Quenched free energy of a disordered gas of trimers on a chain

Rods cover three consecutive sites of an infinite chain without overlapping. A step adds a site, with weight u if a rod starts there or v if it is empty. Steps are independently of type A with v = 4 or B with v = 3, equally likely, and u = 1 throughout. Bound γ = lim ⟨ln Z⟩/N = −βf per step.

Bounds are rounded outwards (lower ones down, upper ones up), as are the least and greatest ratios below. Gaps come from the printed numbers.

The state is how many further sites are already covered, 0, 1 or 2. From the old state (row) to the new (column), the transfer matrices are A = [4 0 1; 1 0 0; 0 1 0] and B = [3 0 1; 1 0 0; 0 1 0].

By Jensen, averaging Z itself bounds γ from above: (1/2)A + (1/2)B = [7 0 2; 2 0 0; 0 2 0]/2 has the characteristic polynomial 2λ³ − 7λ² − 2 and top eigenvalue 3.5781, so γ ≤ 1.2749. Multiplying each type's matrix by some c > 0 only adds ⟨ln c⟩ to γ, but can improve this annealed bound (Morita). Annealing shifts the types' frequencies to 0.567 and 0.433, and c = (3, 4) counters that. It gives [24 0 7; 7 0 0; 0 7 0]/2, with eigenvalue 12.2841, and subtracting (1/2) ln 3 + (1/2) ln 4 leaves γ ≤ 1.2659. Such weights on runs of 2, 3 and 4 steps give 1.2658097, 1.2658096 and 1.2658096. From below, ln Z is convex in the entries' logarithms, so each entry may be replaced by its geometric mean: [3.4641 0 1; 1 0 0; 0 1 0] has eigenvalue 3.5437, and γ ≥ 1.2651.

End the product of matrices with the column e = (4, 1, 1), which doesn't change γ. A step M after the k steps W multiplies Z by a weighted mean of the ratios of WMe's components to We's, whatever came earlier. So the mean logarithms of the least and greatest ratio bound γ.
k = 0: Ae = (17, 4, 1): 1 to 17/4; Be = (13, 4, 1): 1 to 4. So ln 1 ≤ γ ≤ (1/2) ln(17/4) + (1/2) ln 4, or 0.000 ≤ γ ≤ 1.417.
k = 1: AAe = (69, 17, 4): 4 to 17/4; ABe = (53, 13, 4): 53/17 to 4; BAe = (52, 17, 4): 4 to 17/4; BBe = (40, 13, 4): 40/13 to 4. So (1/2) ln 4 + (1/4) ln(53/17) + (1/4) ln(40/13) ≤ γ ≤ (1/2) ln(17/4) + (1/2) ln 4, or 1.258 ≤ γ ≤ 1.417.
k = 2: AAAe = (280, 69, 17): 280/69 to 17/4; AABe = (216, 53, 13): 53/17 to 13/4; ABAe = (212, 52, 17): 4 to 17/4; ABBe = (164, 40, 13): 40/13 to 13/4; BAAe = (211, 69, 17): 211/52 to 17/4; BABe = (163, 53, 13): 53/17 to 13/4; BBAe = (160, 52, 17): 4 to 17/4; BBBe = (124, 40, 13): 40/13 to 13/4. So 1.261 ≤ γ ≤ 1.313.
k = 3: AAAAe = (1137, 280, 69): 280/69 to 4.061; AAABe = (877, 216, 53): 53/17 to 877/280; AABAe = (865, 212, 52): 4 to 865/216; AABBe = (669, 164, 40): 40/13 to 223/72; ABAAe = (861, 211, 69): 211/52 to 861/212; ABABe = (665, 163, 53): 53/17 to 665/212; ABBAe = (657, 160, 52): 4 to 657/164; ABBBe = (509, 124, 40): 40/13 to 509/164; BAAAe = (857, 280, 69): 280/69 to 857/211; BAABe = (661, 216, 53): 53/17 to 661/211; BABAe = (653, 212, 52): 4 to 653/163; BABBe = (505, 164, 40): 40/13 to 505/163; BBAAe = (650, 211, 69): 211/52 to 65/16; BBABe = (502, 163, 53): 53/17 to 251/80; BBBAe = (497, 160, 52): 4 to 497/124; BBBBe = (385, 124, 40): 40/13 to 385/124. The unrounded ratios give 1.2619 ≤ γ ≤ 1.2660.

Gaps are relative to the plain annealed bound's excess over the last row's midpoint, 0.0091.
k | sequences | γ ≥ | γ ≤ | gap | time
3 | 16 | 1.2619 | 1.2660 | 45% | <0.01 s
4 | 32 | 1.2648 | 1.2660 | 13% | <0.01 s
5 | 64 | 1.26580 | 1.26593 | 1.4% | <0.01 s
6 | 128 | 1.265806 | 1.265831 | 0.27% | <0.01 s
7 | 256 | 1.2658064 | 1.2658097 | 0.036% | <0.01 s
8 | 512 | 1.26580916 | 1.26580966 | 0.0055% | <0.01 s

The periodic chain AB = [12 1 4; 3 0 1; 1 0 0] grows at 1.2654 per step, below γ. Long pure stretches, with eigenvalues 4.0606 and 3.1038, give 1.2670, above γ.